Ground state of 22 particles with the Coulomb repulsion 1/r in a 2D quartic trap

22 identical classical particles move in 2 dimensions, each with the energy U = ρ⁴/4 at distance ρ from the centre. Each of the 231 pairs adds v = 1/r, with r the straight-line distance. Enclose the lowest energy E₀ over all configurations.

Bounds, including the cost of any other n, are rounded outwards (lower ones down, upper ones up). Gaps come from the printed bounds.

The tangent in r² at r = 2.15 gives v ≥ 0.69767 − 0.050311r² (rounded outwards). As Σ_pairs r² ≤ 22 Σρ², each particle is left with U − 1.106842ρ² ≥ −1.2251, and E₀ ≥ 134.2. A regular 22-gon at ρ = 1.62 has the distances 0.461, 0.913, 1.346, 1.752, 2.122, 2.449, 2.726, 2.947, 3.109, 3.207, 3.24. Unrounded, they give v = 2.169, 1.096, 0.7430, 0.5709, 0.4713, 0.4084, 0.3669, 0.3393, 0.3217, 0.3118, 0.3086, with U = 1.72187, so E₀ ≤ 190.9.

The best of 600 numerical descents (7 mirror lines), with its particles grouped by ρ, and with distances and energies from the unrounded positions:
particles | ρ | azimuths φ (°) | nearest r | ΣU | Σv within
1 | 0 | – | 1.028 | 0 | 0
7 | 1.028 | 26 77 129 180 231 283 334 | 0.76 | 1.9524 | 15.6980
14 | 1.72 to 1.79 | 0 26 51 77 103 129 154 180 206 231 257 283 309 334 | 0.76 to 0.78 | 33.3640 | 49.0422
Pairs between rows add 6.8111 (1 with 2), 7.9740 (1 with 3), 61.7401 (2 with 3). The total, verified and rounded up, gives E₀ ≤ 176.582.

Let K(x, x′) = Σ_m K_m(ρ, ρ′) cos m(φ − φ′). If each K_m is a positive semidefinite form in a few functions of ρ, then Σ_ij K, with i = j included, is a sum of squares. Subtracting it and sharing the one-body terms among the pairs gives E₀ ≥ 231 min [v − 2K(x, x′) + W(x) + W(x′)] with W = [U − K(x, x)]/21. With functions adapted to the trial configuration above, a semidefinite program picks K at sampled positions, and the minimum is then bounded rigorously on small cells, and far out by the growth of U. Its dual, the relaxed optimum, is a pair distribution that no configuration need have. The table gives its (uncertified) particle count and mean ρ in zones cut midway between the rows above. Gaps are relative to 22a|v′(a)| = 28.9, with a = 0.760 the median nearest distance.
functions for m = 0, 1, … | relaxed optimum | lower bound | gap | seconds
3 2 1 1 1 | 1.33 at 0.25, 4.05 at 1.14, 16.62 at 1.62 | 165.5 | 38% | 4.4
4 3 2 2 2 1 1 | 1.46 at 0.5, 2.68 at 0.87, 17.86 at 1.64 | 172.02 | 16% | 7.4
6 4 4 3 3 2 2 2 1 1 1 | 0.29 at 0.23, 5.83 at 0.88, 15.88 at 1.71 | 175.795 | 2.7% | 8.6
8 6 6 5 5 4 4 3 3 3 2 2 1 1 1 1 | 1 at 0.02, 6.92 at 1.03, 14.08 at 1.75 | 176.526 | 0.19% | 23
10 8 8 7 7 7 6 6 5 5 4 4 4 3 3 2 2 2 2 1 1 1 | 1 at ≈0, 6.98 at 1.03, 14.02 at 1.76 | 176.547 | 0.12% | 46

A harmonic costs nothing on a thin ring where its own sum vanishes. On the trial's largest row, the unrounded angles give Σ_ij cos m(φ − φ′) = 0, 0, 0, 0, 0, 0, 0, 0, 0, 0, 0, 0, 0, 196 for m = 1 to 14. Most of the best kernel's gap of 0.035 is lost in passing from sampled positions to whole cells.

The number n of particles with ρ < 0.5 is 1 in the trial and 1 in the best kernel's relaxed optimum. Once n is fixed, pairs with two, one or no particles there can have separate minima. For n = 1 a new kernel gives 21 × 0.767198 + 210 × 0.763979 ≥ 176.546. One more kernel is made for n = 0 and one for n = 2 to 22 together (158 s in all), and each n takes the best bound from any kernel, the earlier ones included:
n | E, at least
0 | 176.748
1 | 176.547
2 | 176.806
3 | 177.085
4 to 22 | 177.358
Every ground state thus has n = 1, and any other n costs at least 0.16 more. In all, 176.547 ≤ E₀ ≤ 176.582, a gap of 0.12% against the tangent's 147%.